Weighted clusters for the SU(3) Heisenberg model on the square-hexagon-dodecagon lattice with centred hexagons, J = (1, 1, 1, 1)

SU(3) spins, each with three colours, sit on the infinite square-hexagon-dodecagon lattice with centred hexagons. Its 2D cell has 14 sites (A1, A2, B1 to B12), and B8(0,1) is B8 shifted by (0,1) cells. Each cell's 30 bonds form four symmetry classes:
class 1, J₁ = 1: B1–B6, B2–B5, B3–B11, B4–B10, B7–B12, B8–B9 (making dimers)
class 2, J₂ = 1: B1–B8(0,1), B2–B3, B4–B7(−1,0), B5–B11, B6–B9(0,1), B10–B12(−1,0) (making dimers)
class 3, J₃ = 1: B1–B2, B3–B4, B5–B12, B6–B7, B8–B10, B9–B11 (making dimers)
class 4, J₄ = 1: A1–B1, A1–B2, A1–B5, A1–B6, A1–B7, A1–B12, A2–B3, A2–B4, A2–B8, A2–B9, A2–B10, A2–B11 (spokes, making six-arm stars)
H = Σ J Pᵢⱼ counts each bond once. Pᵢⱼ swaps two sites' colours. Bound the ground-state energy per site, e.

Bounds are rounded outwards (lower ones down, upper ones up). Unless stated otherwise, gaps and percentages come from the printed numbers.

Let p₁, p₂, p₃, p₄ be the means of ⟨P⟩ over each class. Then e = (3/7)p₁ + (3/7)p₂ + (3/7)p₃ + (6/7)p₄. The contents of Young diagrams with at most three rows show p₁ + p₂ + p₃ + p₄ ≥ −2 on a four-arm star (B1, A1, B2, B6, B8(0,1)) and 6p₄ ≥ −2 on a six-arm star (A1, B1, B2, B5, B6, B7, B12). Multiplying by 3/7 and 1/14 and summing gives e ≥ −1.0000.

Any state bounds e from above. These repeat a unit along the given cell vectors, perhaps with commuting or disjoint gates on top, so that interval arithmetic can evaluate them on the infinite lattice.
optimized unit | repeated by | e ≤
14 unentangled spins | (1,0) (0,1) | 10⁻⁶
four 7-site clusters | (1,0) (1,−2) | −0.5410
four 7-site clusters joined by four 3-site and eight 2-site gates | (1,0) (1,−2) | −0.6039

For Anderson's cluster bound, spread one cell's total couplings, 6 for p₁, 6 for p₂, 6 for p₃ and 12 for p₄, over the matching terms in a cluster, to make an operator W. Averaged over its symmetry copies, ⟨W⟩ = 14e in the ground state, so e ≥ λ/14 for its lowest eigenvalue λ. The weights can be tuned, and other terms added with weights that cancel over equivalent places, since neither changes that average. These are four of 28 clusters tried with tuned weights, each the best trade-off of bound and simplicity in its size range, except III, picked as a weaker contrast:
I, a triangle with four of its six neighbours: A1, B1, B6, B2, B7, B8(0,1), B9(0,1)
II, a triangle with four of its six neighbours and two further sites: A1, B1, B2, B5, B6, B7, B12, B4(1,0), B10(1,0)
III, a class-3 bond with three of its five neighbours and four further sites: B1, B2, A1, B5, B6, B11, B9(0,1), A2, A2(0,1)
IV, a triangle with its six neighbours and two further sites: A1, B1, B2, B5, B6, B7, B12, B3, B8(0,1), B11, B9(0,1)

The table has certified lower bounds on e, with the number of free weights in brackets. The gap is from a row's best bound to the best trial state's energy, relative to 1.3182, that state's depth below the infinite-temperature energy 5/7.
cluster | sites | bonds by class | equal weights | tuned weights | added pair terms | added three-site terms | gap | seconds
I | 7 | 2+2+2+4 | −1.0529 | −0.9445 (2) | none free | −0.9432 (3) | 26% | 0.2
II | 9 | 4+2+3+6 | −0.9314 | −0.8437 (5) | −0.8419 (8) | −0.8335 (20) | 17% | 0.8
III | 9 | 2+2+1+6 | −1.2720 | −1.0743 (2) | −1.0664 (4) | −1.0599 (8) | 35% | 0.6
IV | 11 | 5+4+3+6 | −0.8596 | −0.7899 (6) | −0.7815 (15) | not run | 13% | 9
On IV, tuned weights close 27% of the gap from −0.8596 and added pair terms 3.3%. The 7 sites of I beat the 9 of III by 0.1167.

Number the sites of IV from 1 to 11. Each row's terms share its weight evenly.
for | terms | equal weight | mean in a ground state of that W | tuned weight
p₁ | 2–5, 3–4 | 2.4 | 0.290 | 4
p₁ | 6–7 | 1.2 | 0.072 | 0.9
p₁ | 8–10, 9–11 | 2.4 | −0.769 | 1.1
p₂ | 2–9, 3–8 | 3 | −0.538 | 3.6
p₂ | 4–10, 5–11 | 3 | −0.415 | 2.4
p₃ | 2–3 | 2 | −0.585 | 3.2
p₃ | 4–7, 5–6 | 4 | −0.843 | 2.8
p₄ | 1–2, 1–3 | 4 | −0.269 | 5.2
p₄ | 1–4, 1–5 | 4 | −0.275 | 3.9
p₄ | 1–6, 1–7 | 4 | −0.348 | 2.9
Equal weights let p₁ be −0.769 on 8–10 but 0.290 on the equivalent 2–5. Tuning gives these two terms the weights 0.55 and 2.0, and both means become −0.097 in a mixture of the tuned W's lowest states. For the Young diagrams [4,4,3], [5,3,3], [5,4,2], [5,5,1], [6,3,2], W's lowest levels are −11.0590, −10.7581, −10.3710, −9.8436, −9.3777, and no other sector goes below the least of them. With these rounded weights, interval Cholesky factorization proves W ≥ −11.0590, so e ≥ −0.7900. The table's −0.7899 comes from a separate certificate, with the weights tuned to seven decimals.

That optimum still tells apart operators that the lattice makes equivalent. Added terms equalize the sets (a), (b) and (c) in turn, each the best of up to four tried, using four of the nine further free weights.
set | added terms | mean just before its turn | weight
(a) | P on 2–4, 3–5 | 0.693 | −0.6
(a) | P on 2–6, 3–7 | 0.737 | −0.13
(a) | P on 4–6, 5–7 | 0.769 | 0.73
(b) | P on 2–10, 3–11 | 0.170 | 0.6
(b) | P on 6–9, 7–8 | 0.112 | −0.6
(c) | P on 2–11, 3–10 | 0.442 | 0.34
(c) | P on 4–8, 5–9 | 0.309 | −0.34
The ten earlier weights are now 4.36, 0.57, 1.07, 4.32, 1.68, 4.3, 1.7, 5.27, 3.6, 3.13. With this rounding, W ≥ −10.9905, so e ≥ −0.7851, a gain of 0.0049. With unrounded weights, the three steps bring 53%, 14% and 34% of the gain (101% in all, owing to rounding). The table's −0.7815 comes from a separate certificate, with all 15 free weights tuned to seven decimals.

The best lower bound is the table's entry for IV with added pair terms, whose certificate isn't printed. So −0.7815 ≤ e ≤ −0.6039, which is 0.6039 to 0.7815 below the unentangled state's 0.
uncertified mean | optimum of cluster IV | best trial state | difference × coefficient in e
p₁ | −0.1108 | −0.3092 | −0.0850
p₂ | −0.4993 | −0.1436 | 0.1524
p₃ | −0.6579 | −0.3471 | 0.1332
p₄ | −0.2776 | −0.3046 | −0.0231
The last column adds up to 0.1775, which differs from cluster IV's gap of 0.1776 owing to rounding.

Retuning cluster II, without added terms, at other values of J₃ gives these bounds, beside its uncertified means:
J₃ | e ≥ | p₁ | p₂ | p₃ | p₄
0.25 | −0.6861 | −0.54 | −0.42 | −0.08 | −0.31
0.5 | −0.7101 | −0.32 | −0.57 | −0.39 | −0.29
0.75 | −0.7665 | −0.14 | −0.63 | −0.64 | −0.27
1.25 | −0.9351 | 0.05 | −0.66 | −0.88 | −0.24
1.5 | −1.0314 | 0.11 | −0.66 | −0.91 | −0.24
2 | −1.2310 | 0.18 | −0.65 | −0.95 | −0.25
Used as a trial state at another J₃, the original ground state has energy e + ((3/7)p₃)(J₃ − 1), which can't be below that row's bound. Since e ≤ −0.6039, J₃ = 0.25 gives p₃ ≤ (−0.6861 + 0.6039)/(−9/28) ≤ 0.256.